Lowest level of a quantum-well structure with 450 meV barriers

In this cross-section the outer rectangles reach to infinity. The inner columns are 3, 6 and 5 nm wide, and the inner rows, from the top, 5, 4 and 4 nm high.

  1    2    3   [4]   5
  6   [7]   8   [9]  10
 11  [12]  13  [14] [15]
 16  [17] [18] [19]  20
 21   22   23  [24]  25

Brackets mark the well material, with V = 0 and effective mass m = 0.025. Elsewhere V = 450 meV and m = 0.067. Bound the lowest level E of −∇·c∇ + V in the plane, where c = (38.1/m) meV·nm², and its binding energy below the continuum of the quantum wells. Then bound the probabilities of some well-occupied rectangles.

Bounds, including those on the binding energy and probabilities, are rounded outwards (lower ones down, upper ones up). Gaps, binding energies and the probabilities' ranges come from the printed bounds.

In meV and nm, c = 1524 in the well and 568.7 outside. Motion along any one column or row costs at least that line's one-dimensional lowest level ε.

line | well widths | ε ≥
column 1, 6, 11, 16, 21 | no well | 450
column 2, 7, 12, 17, 22 | 13 nm | 42.4
column 3, 8, 13, 18, 23 | 4 nm | 169.2
column 4, 9, 14, 19, 24 | unbounded | 0
column 5, 10, 15, 20, 25 | 4 nm | 169.2
row 1, 2, 3, 4, 5 | 5 nm | 136.2
row 6, 7, 8, 9, 10 | 3 nm and 5 nm | 136.2
row 11, 12, 13, 14, 15 | 3 nm and unbounded | 0
row 16, 17, 18, 19, 20 | 14 nm | 38.2
row 21, 22, 23, 24, 25 | 5 nm | 136.2

The outermost lines put the continuum's edge between 136.249 and 136.250. With ε as the potential along the other axis, and the smaller c throughout, the adiabatic bound is E ≥ 69.4 by columns and 52.2 by rows. Hard walls around a 5 nm strip give E ≤ 1524×π²/25 ≤ 601.7, too high to show binding.

Hersch's method gives each shared border its own number p, and adds p∫ψ² over that border to the energy on one side and −p∫ψ² on the other, which changes nothing in total. Each rectangle then separates into intervals with these Robin coefficients at their ends (c∂ψ/∂n + pψ = 0), and E is at least the lowest rectangle's level. The table gives each interval's two coefficients and its ground state, with rounded constants and coordinates measured within the rectangle, and adds up the exact levels, each rounded down.

rectangle | x ends: ground state | y ends: ground state | level ≥
1 | (open, −290): exp(0.510x) | (−320, open): exp(−0.563y) | 450 − 147.9 − 180.1 = 122.0
2 | (290, 20): cos(0.354x − 0.96) | (−480, open): exp(−0.844y) | 450 + 71.3 − 405.2 = 116.1
3 | (−20, −430): cosh(0.756x − 0.047) | (−80, open): exp(−0.141y) | 450 − 325.4 − 11.3 = 113.3
4 | (430, 430): cos(0.301x − 0.75) | (−190, open): exp(−0.125y) | 138.2 − 23.7 = 114.5
5 | (−430, open): exp(−0.756x) | (−10, open): exp(−0.0176y) | 450 − 325.2 − 0.2 = 124.6
6 | (open, −410): exp(0.721x) | (−160, 320): sinh(0.268(5−y) + 0.52) | 450 − 295.7 − 40.9 = 113.4
7 | (410, 360): cos(0.386x − 0.61) | (−420, 480): sinh(0.273(5−y) + 1.3) | 227.0 − 113.7 = 113.3
8 | (−360, −450): cosh(0.792x − 1.1) | (40, 80): cos(0.195y − 0.35) | 450 − 357.1 + 21.5 = 114.4
9 | (450, 280): cos(0.279x − 0.81) | (−130, 190): sinh(0.0509(5−y) + 0.43) | 118.7 − 4.0 = 114.7
10 | (−280, open): exp(−0.492x) | (−330, 10): cosh(0.584(5−y) + 0.030) | 450 − 137.9 − 193.7 = 118.4
11 | (open, −440): exp(0.774x) | (−60, 160): sin(0.107(4−y) + 0.36) | 450 − 340.5 + 6.5 = 116.0
12 | (440, 220): cos(0.356x − 0.68) | (−350, 420): sinh(0.221(4−y) + 1.1) | 192.8 − 74.7 = 118.1
13 | (−220, −320): cosh(0.569x − 0.83) | (−280, −40): cosh(0.514(4−y) − 0.14) | 450 − 184.3 − 150.3 = 115.4
14 | (320, 200): cos(0.242x − 0.71) | (−10, 130): cos(0.131y + 0.050) | 89.3 + 26.3 = 115.6
15 | (−200, open): exp(−0.131x) | (310, 330): cos(0.303y − 0.59) | −26.3 + 139.8 = 113.5
16 | (open, −470): exp(0.827x) | (250, 60): cos(0.317y − 0.95) | 450 − 388.5 + 57.1 = 118.6
17 | (470, −350): sinh(0.203x + 0.79) | (510, 350): cos(0.342y − 0.77) | −63.1 + 177.9 = 114.8
18 | (350, −160): sinh(0.0517x + 0.23) | (260, 280): cos(0.281y − 0.55) | −4.1 + 120.4 = 116.3
19 | (160, 300): cos(0.228x − 0.43) | (140, 10): cos(0.149y − 0.55) | 79.5 + 33.8 = 113.3
20 | (−300, open): exp(−0.528x) | (20, −310): cosh(0.556y + 0.063) | 450 − 158.3 − 176.1 = 115.6
21 | (open, −350): exp(0.615x) | (open, −250): exp(0.440y) | 450 − 215.5 − 110.0 = 124.5
22 | (350, 160): cos(0.480x − 0.91) | (open, −510): exp(0.897y) | 450 + 130.8 − 457.4 = 123.4
23 | (−160, −350): cosh(0.617x − 0.49) | (open, −260): exp(0.457y) | 450 − 216.9 − 118.9 = 114.2
24 | (350, 430): cos(0.289x − 0.67) | (open, −140): exp(0.0919y) | 127.2 − 12.9 = 114.3
25 | (−430, open): exp(−0.756x) | (open, −20): exp(0.0352y) | 450 − 325.2 − 0.8 = 124.0

Hence E ≥ 113.3, set by rectangles 3, 7 and 19. Subdividing tightens this. Each row below uses the optimal p on its grid for the lower bound, and Rayleigh–Ritz with piecewise biquadratic functions for the upper one. Those end in exponential tails.

parts per inner side | per open side | numbers p | lower | upper | gap/binding | time
1 | 1 | 40 | 114.9 | 143.3 | 196% | 9 ms
2 | 2 | 180 | 120.2 | 123.2 | 21% | 30 ms
4 | 4 | 760 | 121.29 | 121.86 | 3.9% | 0.1 s
8 | 8 | 3120 | 121.64 | 121.79 | 1.0% | 0.5 s
16 | 17 | 13284 | 121.742 | 121.779 | 0.26% | 3.9 s

It binds by 14.470 to 14.508 meV (the table divides by the first), where the adiabatic bound allows 66.9 and the certificate 23.0.

Add a potential ±v where the ground state has probability P. As a trial state it gives E(±v) ≤ E ± vP, so with E ≤ 121.779, Hersch's lower bounds on E(+v) and E(−v) confine P.

place | v | E(+v) ≥ | E(−v) ≥ | proved range of P | best trial state
24 | 5 | 122.459 | 120.695 | 13.6% to 21.7% | 17.6%
19 | 5 | 122.494 | 120.767 | 14.3% to 20.3% | 17.2%
14 | 5 | 122.493 | 120.768 | 14.2% to 20.3% | 17.2%
9 | 5 | 122.187 | 121.069 | 8.1% to 14.2% | 11.2%
the barrier | 5 | 122.277 | 121.005 | 9.9% to 15.5% | 12.8%